Density-matrix bounds for CaSH as Ca–S–H bends, (5e, 5o)

The model geometry is Cs, with these bond lengths in Å: Ca–S 2.56; S–H 1.36. Angle: H–S–Ca 92°. From there the angle Ca–S–H is set to θ = 75°, 90°, 105°, 120°, 135°, 150°, 165° and 180°. At each point H is the Coulomb Hamiltonian of 5 electrons in the 5 natural orbitals of a ²A′ CASSCF/cc-pVDZ solution, with 16 inner orbitals (13 a′, 3 a″) kept full. This finite model is defined by its integrals in double precision, and its lower bounds say nothing about the continuum.

Orbitals at 90° (Cs labels; main atomic weights; outer means beyond the valence shells):
1 (a″): S 3pπ
2 (a′): on S; S 3p 84%, S 3s 11%
3 (a′): on Ca; Ca 4s 80%, Ca 4p 15%
4 (a″), 5 (a′): outer S d

E(θ) is H's lowest doublet eigenvalue, in millihartree (mEh) from −1074.920 hartree. The correlation energy will mean its depth below Φ, the high-spin determinant of these orbitals with most weight in that state. How do the lower bounds hold up along this path, and what do they prove about its shape?

Energy bounds are rounded outwards (lower ones down, upper ones up). The gaps and percentages that follow come from the printed numbers, and are rounded up where marked ≤.

⟨H⟩ is linear in the one- and two-electron density matrices (the moments), so its minimum under conditions that every state obeys is a lower bound, here certified in interval arithmetic. The minimizing moments are called the optimum. With annihilators a, occupations n = a†a and their total N, ⟨B†B⟩ ≥ 0 for any linear combination B of monomials aa (D), a†a† (Q) or a†a (G). For aaa (T1) or a†aa (T2), the three-electron terms cancel in ⟨B†B + BB†⟩ ≥ 0. With S_z = S = 1/2, the sum rules are ⟨X(N↑ − 3)⟩ = ⟨X(N↓ − 2)⟩ = ⟨XS₊⟩ = 0 for X = 1 or a†a.

Full CI gives the trial state Ψ (²A′), which is numerically exact, so the gaps below are the lower bounds' own slack.
θ | natural occupations | weight of Φ | correlation energy | E ≤
75° | 1.99 1.98 1.00 0.02 0.01 | 0.99 | 24.6 | −21.828
90° | 1.99 1.98 1.00 0.02 0.01 | 0.99 | 24.6 | −24.355
105° | 1.99 1.98 1.00 0.02 0.01 | 0.98 | 24.5 | −24.418
120° | 1.99 1.98 1.00 0.02 0.01 | 0.98 | 24.4 | −22.717
135° | 1.99 1.98 1.00 0.02 0.01 | 0.98 | 24.1 | −19.798
150° | 1.99 1.98 1.00 0.02 0.01 | 0.98 | 23.6 | −16.457
165° | 1.99 1.98 1.00 0.02 0.01 | 0.99 | 22.9 | −13.632
180° | 1.99 1.98 1.00 0.02 0.01 | 0.99 | 22.1 | −12.100

Lower bounds, with each gap as a share of the correlation energy:
θ | DQ | DQG | DQG+T1 | DQG+T1+T2
75° | −76.0 (220%) | −22.253 (1.7%) | −21.886 (0.24%) | −21.829 (≤ 0.0041%)
90° | −78.0 (218%) | −24.735 (1.5%) | −24.419 (0.26%) | −24.356 (≤ 0.0041%)
105° | −77.1 (215%) | −24.787 (1.5%) | −24.490 (0.29%) | −24.419 (≤ 0.0041%)
120° | −74.1 (211%) | −23.153 (1.8%) | −22.797 (0.33%) | −22.718 (≤ 0.0041%)
135° | −69.6 (207%) | −20.279 (2.0%) | −19.887 (0.37%) | −19.799 (≤ 0.0042%)
150° | −64.4 (203%) | −16.967 (2.2%) | −16.550 (0.39%) | −16.458 (≤ 0.0043%)
165° | −59.3 (199%) | −14.288 (2.9%) | −13.727 (0.41%) | −13.633 (≤ 0.0044%)
180° | −55.6 (197%) | −12.950 (3.8%) | −12.192 (0.42%) | −12.101 (≤ 0.0046%)
mean seconds | 0.07 | 0.1 | 0.2 | 1.1

Next is the DQG optimum, uncertified. An eigenvalue is the least value of a condition's mean square over B with coefficients of norm 1 (– if above −10⁻⁵).
θ | DQG gap | largest difference from Ψ's occupations | T1 eigenvalue | T2 eigenvalue | gap closed by T1
75° | 0.425 | 0.0010 | −0.0013 | −0.0022 | 86%
90° | 0.380 | 0.0011 | −0.0015 | −0.0025 | 83%
105° | 0.369 | 0.0013 | −0.0018 | −0.0029 | 80%
120° | 0.436 | 0.0013 | −0.0014 | −0.0024 | 82%
135° | 0.481 | 0.0016 | −0.0017 | −0.0026 | 81%
150° | 0.510 | 0.0021 | −0.0020 | −0.0031 | 82%
165° | 0.656 | 0.0023 | −0.0023 | −0.0034 | 86%
180° | 0.850 | 0.0024 | −0.0024 | −0.0037 | 89%

At 90°, Ψ has the leading weights |22100⟩ 0.985, |11111⟩ 0.0058, |20102⟩ 0.0035 (digits are occupations of that point's natural orbitals, in order). The DQG optimum violates T1, for example on orbitals 1 [S 3pπ], 2 [on S] and 4, 5 [outer S d]. Take B₁ = a₄↓a₄↑a₁↓ and B₂ = a₅↑a₄↓a₂↓ (braces are anticommutators).
rounded mean of | Ψ | DQG
{B₁†, B₁} = n₁↓n₄↑n₄↓ + (1−n₁↓)(1−n₄↑)(1−n₄↓) = 1 − n₁↓ − n₄↑ − n₄↓ + n₁↓n₄↑ + n₁↓n₄↓ + n₄↑n₄↓ | 0.0030 | 0.0019
{B₂†, B₂} = n₂↓n₄↓n₅↑ + (1−n₂↓)(1−n₄↓)(1−n₅↑) | 0.0019 | 0.0014
{B₁†, B₂} = −[n₄↓ + (1−n₄↓)]a†₁↓a†₄↑a₅↑a₂↓ = −a†₁↓a†₄↑a₅↑a₂↓ | 0.0023 | 0.0027
In the last column the cross term's size exceeds the Cauchy–Schwarz limit √(0.0019×0.0014) = 0.0016. For B = B₁ − B₂, ⟨B†B + BB†⟩ = 0.0019 + 0.0014 − 2×0.0027 = −0.0021, against 0.0003 in Ψ. Alone, this 2×2 block gives E ≥ −24.660, closing 20% of the gap.

That optimum also violates T2, for example on orbitals 1 [S 3pπ], 2 [on S] and 4, 5 [outer S d]. Take B₁ = a†₅↑a₄↓a₁↓ and B₂ = a†₄↑a₄↓a₂↓.
rounded mean of | Ψ | DQG
{B₁†, B₁} = n₁↓n₄↓(1−n₅↑) + (1−n₁↓)(1−n₄↓)n₅↑ = n₅↑ + n₁↓n₄↓ − n₁↓n₅↑ − n₄↓n₅↑ | 0.0030 | 0.0017
{B₂†, B₂} = n₂↓(1−n₄↑)n₄↓ + (1−n₂↓)n₄↑(1−n₄↓) | 0.0019 | 0.0017
{B₁†, B₂} = −[n₄↓ + (1−n₄↓)]a†₁↓a†₄↑a₅↑a₂↓ = −a†₁↓a†₄↑a₅↑a₂↓ | 0.0023 | 0.0027
In the last column the cross term's size exceeds the Cauchy–Schwarz limit √(0.0017×0.0017) = 0.0017. For B = B₁ − B₂, ⟨B†B + BB†⟩ = 0.0017 + 0.0017 − 2×0.0027 = −0.0020, against 0.0003 in Ψ. Alone, this 2×2 block gives E ≥ −24.669, closing 17% of the gap.

At 180°, where the DQG gap is largest in mEh, Ψ has the leading weights |22100⟩ 0.985, |20120⟩ 0.0056, |11111⟩ 0.0053. The DQG optimum violates T2, for example on orbitals 1 [S 3pπ], 2 [on S] and 4, 5 [outer]. Take B₁ = a†₅↑a₅↓a₂↓ and B₂ = a†₄↑a₅↓a₁↓.
rounded mean of | Ψ | DQG
{B₁†, B₁} = n₂↓(1−n₅↑)n₅↓ + (1−n₂↓)n₅↑(1−n₅↓) = n₅↑ − n₂↓n₅↑ + n₂↓n₅↓ − n₅↑n₅↓ | 0.0032 | 0.0018
{B₂†, B₂} = n₁↓(1−n₄↑)n₅↓ + (1−n₁↓)n₄↑(1−n₅↓) | 0.0013 | −0.0003
{B₁†, B₂} = −[n₅↓ + (1−n₅↓)]a†₂↓a†₄↑a₅↑a₁↓ = −a†₂↓a†₄↑a₅↑a₁↓ | −0.0018 | −0.0020
The last column's −0.0003 for B₂ is already impossible, and the cross term makes it worse. For B = B₁ + B₂, ⟨B†B + BB†⟩ = 0.0018 − 0.0003 − 2×0.0020 = −0.0025, against 0.0009 in Ψ. Alone, this 2×2 block gives E ≥ −12.787, closing 19% of the gap.

That optimum also violates T1, for example on orbitals 1 [S 3pπ], 2 [on S] and 4, 5 [outer]. Take B₁ = a₅↑a₄↓a₁↓ and B₂ = a₄↓a₄↑a₂↓.
rounded mean of | Ψ | DQG
{B₁†, B₁} = n₁↓n₄↓n₅↑ + (1−n₁↓)(1−n₄↓)(1−n₅↑) = 1 − n₁↓ − n₄↓ − n₅↑ + n₁↓n₄↓ + n₁↓n₅↑ + n₄↓n₅↑ | 0.0032 | 0.0019
{B₂†, B₂} = n₂↓n₄↑n₄↓ + (1−n₂↓)(1−n₄↑)(1−n₄↓) | 0.0013 | −0.0003
{B₁†, B₂} = −[n₄↓ + (1−n₄↓)]a†₁↓a†₅↑a₄↑a₂↓ = −a†₁↓a†₅↑a₄↑a₂↓ | −0.0018 | −0.0020
The last column's −0.0003 for B₂ is already impossible, and the cross term makes it worse. For B = B₁ + B₂, ⟨B†B + BB†⟩ = 0.0019 − 0.0003 − 2×0.0020 = −0.0024, against 0.0009 in Ψ. Alone, this 2×2 block gives E ≥ −12.792, closing 19% of the gap.

One point's lower bound and another's upper bound enclose E(180°) − E(105°), which the trial energies put at 12.318.
conditions | at least | at most | width over that
DQG | −12.950 − (−24.418) = 11.468 | −12.100 − (−24.787) = 12.687 | 9.9%
DQG+T1 | −12.192 − (−24.418) = 12.226 | −12.100 − (−24.490) = 12.39 | 1.3%
DQG+T1+T2 | −12.101 − (−24.418) = 12.317 | −12.100 − (−24.419) = 12.319 | 0.016%
DQG+T1+T2 proves that 105° is the lowest of these points in this orbital space, whereas DQG+T1 cannot rule out 90°.